A particle in a polyiamond of 42 triangles

·· ·· ·· ·· ·· ·· ▲A ▼B ▲C ·· ··
·· ▲D ▼E ▲F ▼G ▲H ▼I ▲J ▼K ▲L ··
▲M ▼N ▲O ▼P ▲Q ▼R ▲S ▼T ▲U ▼V ··
▼W ▲X ▼Y ▲Z ▼a ▲b ▼c ▲d ▼e ▲f ▼g
·· ▼h ▲i ▼j ▲k ▼l ▲m ▼n ▲o ▼p ··

These equilateral triangles of side 1 are joined along their common edges. Bound the lowest eigenvalue λ₁ of the continuum −∇² with hard walls. How fast do the bounds converge?

Bounds are rounded outwards (lower ones down, upper ones up), and the tabulated levels μ are rounded down. Gaps and errors come from the printed numbers.

The area is 21√3/2, so Faber–Krahn gives λ₁ ≥ 0.9990. Along the three lattice directions, chord lengths ℓ are at most (6, 5, 4) in Z, a, b and c; (5, 5, 4) in H, I, J, Q, R, S, T, j, k and l; (6, 4, 4) in Y, d and e. Each chord costs at least π²/ℓ², |∇ψ|² is 2/3 of the three squared derivatives' sum, and no triangle, listed or not, has a smaller Σ1/ℓ² than the first, so λ₁ ≥ (2π²/3)(1/36 + 1/25 + 1/16) ≥ 0.8571.

Crouzeix–Raviart functions are linear on each triangle and match only at edge midpoints. Their lowest level μ obeys μu = 16u − 4s, where s sums u over the other edges of an edge's two triangles. By Collatz–Wielandt, the largest s/u for any positive u on the 54 inner edges bounds μ from below:

edge | u | s | s/u ≤
AB | 12 | 34 + 9 = 43 | 3.584
AI | 34 | 12 + 59 + 56 = 127 | 3.736
BC | 9 | 12 + 21 = 33 | 3.667
CK | 21 | 9 + 46 + 23 = 78 | 3.715
DE | 15 | 24 + 31 = 55 | 3.667
DN | 24 | 15 + 24 + 49 = 88 | 3.667
EF | 31 | 15 + 38 + 61 = 114 | 3.678
FG | 38 | 31 + 61 + 48 = 140 | 3.685
FP | 61 | 31 + 38 + 70 + 88 = 227 | 3.722
GH | 48 | 38 + 59 + 82 = 179 | 3.730
HI | 59 | 34 + 48 + 82 + 56 = 220 | 3.729
HR | 82 | 48 + 59 + 99 + 99 = 305 | 3.720
IJ | 56 | 34 + 59 + 46 + 70 = 209 | 3.733
JK | 46 | 21 + 56 + 70 + 23 = 170 | 3.696
JT | 70 | 56 + 46 + 90 + 69 = 261 | 3.729
KL | 23 | 21 + 46 + 17 = 84 | 3.653
LV | 17 | 23 + 39 = 62 | 3.648
MN | 24 | 24 + 13 + 49 = 86 | 3.584
MW | 13 | 24 + 23 = 47 | 3.616
NO | 49 | 24 + 24 + 70 + 63 = 181 | 3.694
OP | 70 | 61 + 49 + 63 + 88 = 261 | 3.729
OY | 63 | 49 + 70 + 48 + 68 = 235 | 3.731
PQ | 88 | 61 + 70 + 99 + 98 = 328 | 3.728
QR | 99 | 82 + 88 + 98 + 99 = 367 | 3.708
Qa | 98 | 88 + 99 + 85 + 93 = 365 | 3.725
RS | 99 | 82 + 99 + 90 + 98 = 369 | 3.728
ST | 90 | 70 + 99 + 98 + 69 = 336 | 3.734
Sc | 98 | 99 + 90 + 93 + 84 = 366 | 3.735
TU | 69 | 70 + 90 + 39 + 58 = 257 | 3.725
UV | 39 | 17 + 69 + 58 = 144 | 3.693
Ue | 58 | 69 + 39 + 65 + 43 = 216 | 3.725
WX | 23 | 13 + 48 + 23 = 84 | 3.653
XY | 48 | 63 + 23 + 23 + 68 = 177 | 3.688
Xh | 23 | 23 + 48 + 14 = 85 | 3.696
YZ | 68 | 63 + 48 + 85 + 58 = 254 | 3.736
Za | 85 | 98 + 68 + 58 + 93 = 317 | 3.730
Zj | 58 | 68 + 85 + 29 + 34 = 216 | 3.725
ab | 93 | 98 + 85 + 93 + 71 = 347 | 3.732
bc | 93 | 98 + 93 + 71 + 84 = 346 | 3.721
bl | 71 | 93 + 93 + 39 + 39 = 264 | 3.719
cd | 84 | 98 + 93 + 65 + 57 = 313 | 3.727
de | 65 | 58 + 84 + 57 + 43 = 242 | 3.724
dn | 57 | 84 + 65 + 34 + 28 = 211 | 3.702
ef | 43 | 58 + 65 + 17 + 20 = 160 | 3.721
fg | 17 | 43 + 20 = 63 | 3.706
fp | 20 | 43 + 17 + 13 = 73 | 3.650
hi | 14 | 23 + 29 = 52 | 3.715
ij | 29 | 58 + 14 + 34 = 106 | 3.656
jk | 34 | 58 + 29 + 39 = 126 | 3.706
kl | 39 | 71 + 34 + 39 = 144 | 3.693
lm | 39 | 71 + 39 + 34 = 144 | 3.693
mn | 34 | 57 + 39 + 28 = 124 | 3.648
no | 28 | 57 + 34 + 13 = 104 | 3.715
op | 13 | 20 + 28 = 48 | 3.693

So μ ≥ 16 − 4×127/34 = 18/17, from AI and YZ. Liu's bound 1/λ₁ ≤ 1/μ + (0.1893h)² allows for what such functions miss on triangles of side h. With h = 1 it gives λ₁ ≥ 1.020. From above, take a continuous piecewise linear ψ with these values on the lattice with h = 1/2, where dots lie on the wall:

                             ·   ·   ·
                           ·   2   2   ·
         ·   ·   ·   ·   ·   5   5   3   ·
       ·   3   6   7   8   9  10   8   4   ·
     ·   5   9  12  14  15  15  12   8   3   ·
   ·   5  10  14  17  19  19  16  12   6   ·
 ·   3   8  13  17  19  20  18  15   9   ·   ·   ·
   ·   5   9  14  17  18  18  15  11   6   2   ·
     ·   5   9  12  13  14  13  10   7   3   ·
       ·   3   6   7   7   7   6   5   3   ·
         ·   ·   ·   ·   ·   ·   ·   ·   ·

With Σψ² = 8118 and Σψψ′ = 22540 over neighbouring pairs, λ₁ ≤ 32(24354 − 22540)/(24354 + 22540) ≤ 1.238. On finer meshes, the same two methods give:

h | edges | μ | lower | upper | gap/upper | time
1/2 | 234 | 1.161942 | 1.14997 | 1.22627 | 6.2% | 20 ms
1/4 | 972 | 1.17734 | 1.17424 | 1.19922 | 2.1% | 40 ms
1/8 | 3960 | 1.1829748 | 1.182191 | 1.190792 | 0.72% | 0.1 s
1/16 | 15984 | 1.185076 | 1.184879 | 1.188002 | 0.26% | 1.2 s (also bounding λ₂ to λ₅)

Given λ₂ ≥ 2.39 from the last mesh, Lehmann–Goerisch with 2209 quartic functions narrows this to 1.186418 ≤ λ₁ ≤ 1.186431.

Against λ₁ ≈ 1.186425, halving h divides the lower bound's error by 2.99, 2.88 and 2.74 in turn, and the upper bound's by 3.11, 2.93 and 2.77. The widest corner is 300°, where ψ grows as r^(3/5), so the factor should tend to 2^(6/5) = 2.30 rather than 4.